One electron on the bare nuclei of cyanamide

The 5 nuclei of CH₂N₂ are fixed by this idealized Z-matrix, in bohr and degrees:
N1
C2 N1 2.2
N3 C2 2.5 N1 180
H4 N3 1.95 C2 120
H5 N3 1.95 C2 120 H4 −145
One nonrelativistic electron in ℝ³ has H = −½Δ − Σ Zᵢ/rᵢ in atomic units. We enclose the deepest levels of this ion, CH₂N₂²¹⁺.

Bounds are rounded outwards (lower ones down, upper ones up). Percentages come from the printed numbers.

Near a nucleus Z, the other 4 attract by Φ + U₁ + U₂ + …, where the multipole Uₗ has the angular mean square (Mₗrˡ)²/(2l+1), so M₁ is the field. Its 1s level should be near e = −Z²/2 − Φ. Distances are shown rounded, but all sums use them unrounded.
N1: Φ = 6/2.2 + 7/4.7 + 2×1/5.92 ≈ 4.554, so e ≈ −29.054. The fields, 1.2 from C2, 0.32 from N3, 0.029 from H4 and 0.029 from H5, combine to M₁ = 1.61; M₂ = 0.639 and M₃ = 0.272.
C2: Φ = 7/2.2 + 7/2.5 + 2×1/3.86 ≈ 6.499, so e ≈ −24.499. The fields, 1.4 from N1, 1.1 from N3, 0.067 from H4 and 0.067 from H5, combine to M₁ = 0.207; M₂ = 1.13 and M₃ = 0.115.
N3: Φ = 7/4.7 + 6/2.5 + 2×1/1.95 ≈ 4.915, so e ≈ −29.415. The fields, 0.96 from C2, 0.32 from N1, 0.26 from H4 and 0.26 from H5, combine to M₁ = 1.02; M₂ = 0.446 and M₃ = 0.249.

Cutting space into disjoint balls and their exterior, with Neumann conditions, lowers every level. For a nucleus alone in a ball of radius d, the slopes of hydrogen's regular s and p solutions at Zd give floors, in units of Z²: N (d = 0.8) has its first two levels above −0.503×49 and −0.181×49; C (d = 0.9) has its first two levels above −0.504×36 and −0.183×36; H (d = 0.6) has no level under −2.557. In C2's ball the others attract by at most Σ Z/(distance − 0.9) ≈ 7/1.3 + 7/1.6 + 2×1/2.96, which rounds up to 10.5. The exterior's potential is harmonic, so it is lowest on some ball's surface. For each ball, here are that attraction, the floors under its first two levels, and the floor under the potential on its surface.
ball | others | first | second | surface
N1 | 6.5 | −31.2 | −15.4 | −15.3
C2 | 10.5 | −28.7 | −17.1 | −17.2
N3 | 7.1 | −31.8 | −16.0 | −15.9
H4 (the worst H) | 8.8 | −11.4 | – | −10.5
So at most 3 levels lie under ρ = −17.2, set by C2's surface, and the ground energy is at least −31.8, against −242 for the united atom.

With that count, Temple's lower bound lies about σ²/(−17.2 − e) under the energy of a trial function with variance σ². A plain 1s has σ² ≈ M₁²/Z² + 9M₂²/2Z⁴ + 45M₃²/Z⁶. The factor 1 + Σ Uₗ(1/(lZ²) + r/((l+1)Z)), over l ≤ L, cancels those multipoles and gains about 9M₁²/4Z⁴ + 15M₂²/2Z⁶ + 525M₃²/8Z⁸.
N1: σ² ≈ 1.61²/49 + 0.639²/534 + 0.272²/2614 ≈ 0.054, and with every remainder bounded it is at most 0.054, costing 0.054/11.9 = 0.0045. Polarizing gains 0.0024 + 2.6×10⁻⁵ + 8.4×10⁻⁷, and leaves σ² ≤ 0.0012, 0.00011, 6.1×10⁻⁵ for L = 1, 2, 3.
C2: σ² ≈ 0.207²/36 + 1.13²/288 + 0.115²/1037 ≈ 0.0056, and with every remainder bounded it is at most 0.0059, costing 0.0059/7.30 = 0.00081. Polarizing gains 7.4×10⁻⁵ + 0.00021 + 5.2×10⁻⁷, and leaves σ² ≤ 0.0047, 8.6×10⁻⁵, 6.4×10⁻⁵ for L = 1, 2, 3.
N3: σ² ≈ 1.02²/49 + 0.446²/534 + 0.249²/2614 ≈ 0.022, and with every remainder bounded it is at most 0.022, costing 0.022/12.2 = 0.0018. Polarizing gains 0.00097 + 1.3×10⁻⁵ + 7.1×10⁻⁷, and leaves σ² ≤ 0.00049, 4.3×10⁻⁵, 1.3×10⁻⁵ for L = 1, 2, 3.

Lehmann's method treats the 3 functions together: if (H−λ)(H−ρ) is negative on the span of m of them, m levels lie between λ and ρ. Terms between sites are bounded by Cauchy–Schwarz. This and Ritz's upper bounds take 0.2 s of interval arithmetic. The table has each level's enclosure without polarization, its widths before rounding as L grows, and the best enclosure.
level | near | L=0 | widths at L=1, 2, 3 | best | width/Φ
1 | N3 | [−29.4168, −29.4150] | 4×10⁻⁵, 3×10⁻⁶, 1×10⁻⁶ | [−29.4160020, −29.4160010] | 2×10⁻⁵%
2 | N1 | [−29.0590, −29.0544] | 9×10⁻⁵, 8×10⁻⁶, 5×10⁻⁶ | [−29.056900, −29.056894] | 0.0001%
3 | C2 | [−24.50028, −24.49946] | 0.0006, 2×10⁻⁵, 1×10⁻⁵ | [−24.49977, −24.49974] | 0.0005%

The N levels spread over at least 0.359, from N3 up to N1. To more digits N1's e is in [−29.0544188, −29.0544187], so level 2 lies between 0.00247 and 0.00249 below it. The balls' −31.8 was 8.1% too low.